Necessary and sufficient conditions for the well (1 + r²)e^(−r²) to bind

In the continuum in three dimensions, H = −∇² − g v(r) (ħ = 1, mass ½), with v(r) = (1 + r²)e^(−r²). For angular momenta ℓ = 0, 1, 2, 4, 5, 6 and 8, bound the coupling at which the first bound state appears.

Bounds and their coefficients are rounded outwards (lower bounds down, sufficient couplings up). The table of lower bounds and the errors come from the printed numbers.

With t = ln r and λ = ℓ + ½, a sector binds exactly when some w(t), which stands for √r times the radial function, has ∫(w′² + λ²w²) dt < g∫q w² dt, where q = r²v. Hölder's inequality and the sharp Sobolev inequality on the line then require g^p I(p) ≥ C(2λ)^(2p−1), with I(p) = ∫q^p dt and C = p^p Γ(p)²/((p − 1)^(p−1) Γ(2p)) (Glaser–Martin–Grosse–Thirring). p = 1 is Bargmann's condition.

I(1) = ∫ r(1 + r²)e^(−r²) dr = 1, so g ≥ 2λ
I(5/4) = ∫ r^(3/2) (1 + r²)^(5/4) e^(−5r²/4) dr ≈ 0.838234, so g ≥ 2.9694λ^(6/5)
I(3/2) = ∫ r²(1 + r²)^(3/2) e^(−3r²/2) dr ≈ 0.721964, so g ≥ 3.1732λ^(4/3)
I(2) = ∫ r³(1 + r²)²e^(−2r²) dr = 9/16 = 0.5625, so g ≥ 3.0792λ^(3/2)
I(3) = ∫ r⁵(1 + r²)³e^(−3r²) dr = 92/243 ≈ 0.378601, so g ≥ 2.6692λ^(5/3)
I(4) = ∫ r⁷(1 + r²)⁴e^(−4r²) dr = 2235/8192 ≈ 0.272827, so g ≥ 2.3742λ^(7/4)
I(6) = ∫ r¹¹(1 + r²)⁶e^(−6r²) dr = 16345/104976 ≈ 0.155702, so g ≥ 2.0341λ^(11/6)
p → ∞ is Hardy's bound. q peaks at r ≈ 1.27, where dq/dr = 2r(1 + r² − r⁴)e^(−r²) vanishes, and q ≤ 0.83997 gives g ≥ 1.1905λ².

The resulting lower bounds on g are:
ℓ | p = 1 | 5/4 | 3/2 | 2 | 3 | 4 | 6 | ∞
0 | 1.00 | 1.292 | 1.259 | 1.08 | 0.840 | 0.705 | 0.570 | 0.297
1 | 3.00 | 4.83 | 5.44 | 5.656 | 5.24 | 4.82 | 4.27 | 2.67
2 | 5.00 | 8.91 | 10.7 | 12.17 | 12.29 | 11.80 | 10.9 | 7.44
4 | 9.00 | 18.0 | 23.5 | 29.3 | 32.73 | 33.00 | 32.0 | 24.1
5 | 11.0 | 22.9 | 30.8 | 39.7 | 45.7 | 46.89 | 46.31 | 36.0
6 | 13.0 | 28.0 | 38.4 | 51.0 | 60.4 | 62.82 | 62.90 | 50.2
8 | 17.0 | 38.7 | 55.0 | 76.3 | 94.4 | 100.4 | 102.87 | 86.0

As v never rises, the s wave also needs √g ∫√v dr ≥ π/2 (Calogero–Cohn), and ∫√v dr ≈ 1.69765 gives g ≥ 0.85. Martin's s-wave condition is g² ∫v dr ∫r²v dr ≥ 1. Here ∫v dr = 3√π/4 ≈ 1.32934 and ∫r²v dr = 5√π/8 ≈ 1.10778, so g ≥ 0.82.

Any trial w gives a sufficient coupling, the left side's integral over the right's. Calogero's has a kink at r = R, and the Sobolev optimizers are smooth.
ℓ = 0: √min(r/R, R/r) with R = 1.1 gives 1/0.68886, or 1.46. √sech(ln r) gives (3π/8)/0.886227, or 1.330.
ℓ = 1: min(r/R, R/r)^(3/2) with R = 1.2 gives 3/0.41224, or 7.28. sech(3 ln(r/1.1)/2) gives 4/0.696279, or 5.745.
ℓ = 2: min(r/R, R/r)^(5/2) with R = 1.2 gives 5/0.28795, or 17.4. sech²(5 ln(r/1.1)/4) gives 8/0.631746, or 12.67.
ℓ = 4: min(r/R, R/r)^(9/2) with R = 1.2 gives 9/0.17532, or 51.4. sech³(3 ln(r/1.2)/2) gives (576/35)/0.494590, or 33.275.
ℓ = 5: min(r/R, R/r)^(11/2) with R = 1.2 gives 11/0.14586, or 75.5. sech³(11 ln(r/1.2)/6) gives (704/35)/0.426605, or 47.150.
ℓ = 6: min(r/R, R/r)^(13/2) with R = 1.2 gives 13/0.12467, or 104.3. sech³(13 ln(r/1.2)/6) gives (832/35)/0.373193, or 63.70.
ℓ = 8: min(r/R, R/r)^(17/2) with R = 1.2 gives 17/0.096383, or 177. sech⁵(17 ln(r/1.2)/10) gives (8704/231)/0.365079, or 103.21.

A validated node count gives the true thresholds, and relative errors are measured from the middle of its interval. The table has them for the better upper bound and for the best finite p above. Its last columns share out the latter's loss, unless that is negligible, between the two inequalities, in the true state (uncertified).
ℓ | between | upper bound's error | p | its error | Hölder's share | Sobolev's
0 | 1.3083 and 1.3084 | 1.7% | 5/4 | 1.2% | 81% | 19%
1 | 5.7221 and 5.7222 | 0.40% | 2 | 1.2% | 79% | 21%
2 | 12.504 and 12.505 | 1.3% | 3 | 1.7% | 66% | 34%
4 | 33.1772 and 33.1773 | 0.29% | 4 | 0.53% | 68% | 32%
5 | 47.0755 and 47.0756 | 0.16% | 4 | 0.39% | 72% | 28%
6 | 63.351 and 63.352 | 0.55% | 6 | 0.71% | 57% | 43%
8 | 103.039 and 103.040 | 0.17% | 6 | 0.16% | 71% | 29%